Local energies for the quantum Blume–Capel model on an open chain of three sites

The bonds ⟨ij⟩ are 1–2, 2–3. For spins 1, H = Σ J SᵢᶻSⱼᶻ + Σ D (Sᵢᶻ)² − Σ h Sᵢˣ. Enclose the lowest eigenvalue E₀ for
  J = −2; D = 2; h = 1

Bounds are rounded outwards (lower ones down, upper ones up). Percentages come from the rounded numbers as printed.

To avoid roots, write each coefficient as ψ times √2 for every site with Sᶻ = 0. No off-diagonal element is positive, so by Perron–Frobenius some ground state is nonnegative and has every symmetry. Up to the site permutation (1 3), and flipping all spins, the amplitudes (with their weights) are ψ₁ on ↑↑↑ (2), ψ₂ on ↑↑0 (8), ψ₃ on ↑↑↓ (4), ψ₄ on ↑0↑ (4), ψ₅ on ↑00 (16), ψ₆ on ↑0↓ (4), ψ₇ on ↑↓↑ (2), ψ₈ on ↑↓0 (8), ψ₉ on 0↑0 (8), ψ₁₀ on 000 (8). The weight w counts the configurations that share an amplitude, times 2 for each site with Sᶻ = 0. H is symmetric for the squared norm Σ wψ², and ⟨H⟩ = Σ wψ(Hψ)/Σ wψ². On the amplitudes, H acts as
  (Hψ)₁ = 2ψ₁ − 2ψ₂ − ψ₄
  (Hψ)₂ = −(1/2)ψ₁ + 2ψ₂ − (1/2)ψ₃ − ψ₅ − ψ₉
  (Hψ)₃ = −ψ₂ + 6ψ₃ − ψ₆ − ψ₈
  (Hψ)₄ = −(1/2)ψ₁ + 4ψ₄ − 2ψ₅ − (1/2)ψ₇
  (Hψ)₅ = −(1/2)ψ₂ − (1/2)ψ₄ + 2ψ₅ − (1/2)ψ₆ − (1/2)ψ₈ − ψ₁₀
  (Hψ)₆ = −ψ₃ − 2ψ₅ + 4ψ₆
  (Hψ)₇ = −ψ₄ + 10ψ₇ − 2ψ₈
  (Hψ)₈ = −(1/2)ψ₃ − ψ₅ − (1/2)ψ₇ + 6ψ₈ − ψ₉
  (Hψ)₉ = −ψ₂ − ψ₈ + 2ψ₉ − ψ₁₀
  (Hψ)₁₀ = −2ψ₅ − ψ₉
The row sums are −1, −1, 3, 1, −1, 1, 7, 3, −1, −3, so E₀ ≥ −3 (Gershgorin).

For any positive ψ, the lowest level is a weighted average of the entry-by-entry ratios Hψ/ψ, as the overlap of ψ with that nonnegative ground state shows. So the least ratio is a lower bound (Barta), while ⟨H⟩ is an upper bound. ψ = (2, 2, 1, 1, 2, 1, 1, 1, 2, 4) gives Hψ = (−1, −3/2, 2, −3/2, −5/2, −1, 7, 1, −3, −6), with ratios −0.5, −0.75, 2, −1.5, −1.25, −1, 7, 1, −1.5, −1.5. The least gives E₀ ≥ −3/2 = −1.5, and ⟨H⟩ = (−4 − 24 + 8 − 6 − 80 − 4 + 14 + 8 − 48 − 192)/(8 + 32 + 4 + 4 + 64 + 4 + 2 + 8 + 32 + 128) = −164/143 ≤ −1.1468.

ψ = (6, 7, 2, 5, 9, 4, 1, 3, 9, 20) gives Hψ = (−7, −8, −2, −3/2, −23/2, −4, −1, −3/2, −12, −27), with ratios of about −1.17, −1.14, −1, −0.3, −1.28, −1, −1, −0.5, −1.33, −1.35. The least gives E₀ ≥ −1.35, and ⟨H⟩ = (−84 − 448 − 16 − 30 − 1656 − 64 − 2 − 36 − 864 − 4320)/(72 + 392 + 16 + 100 + 1296 + 64 + 2 + 72 + 648 + 3200) = −3760/2931 ≤ −1.2828.

Hence −1.35 ≤ E₀ ≤ −1.2828, a gap of 5.2% of the trial energy's depth below the best unsymmetrized configuration (at 0). Numerically (uncertified) E₀ ≈ −1.2903, so the lower bound has 89% of the slack.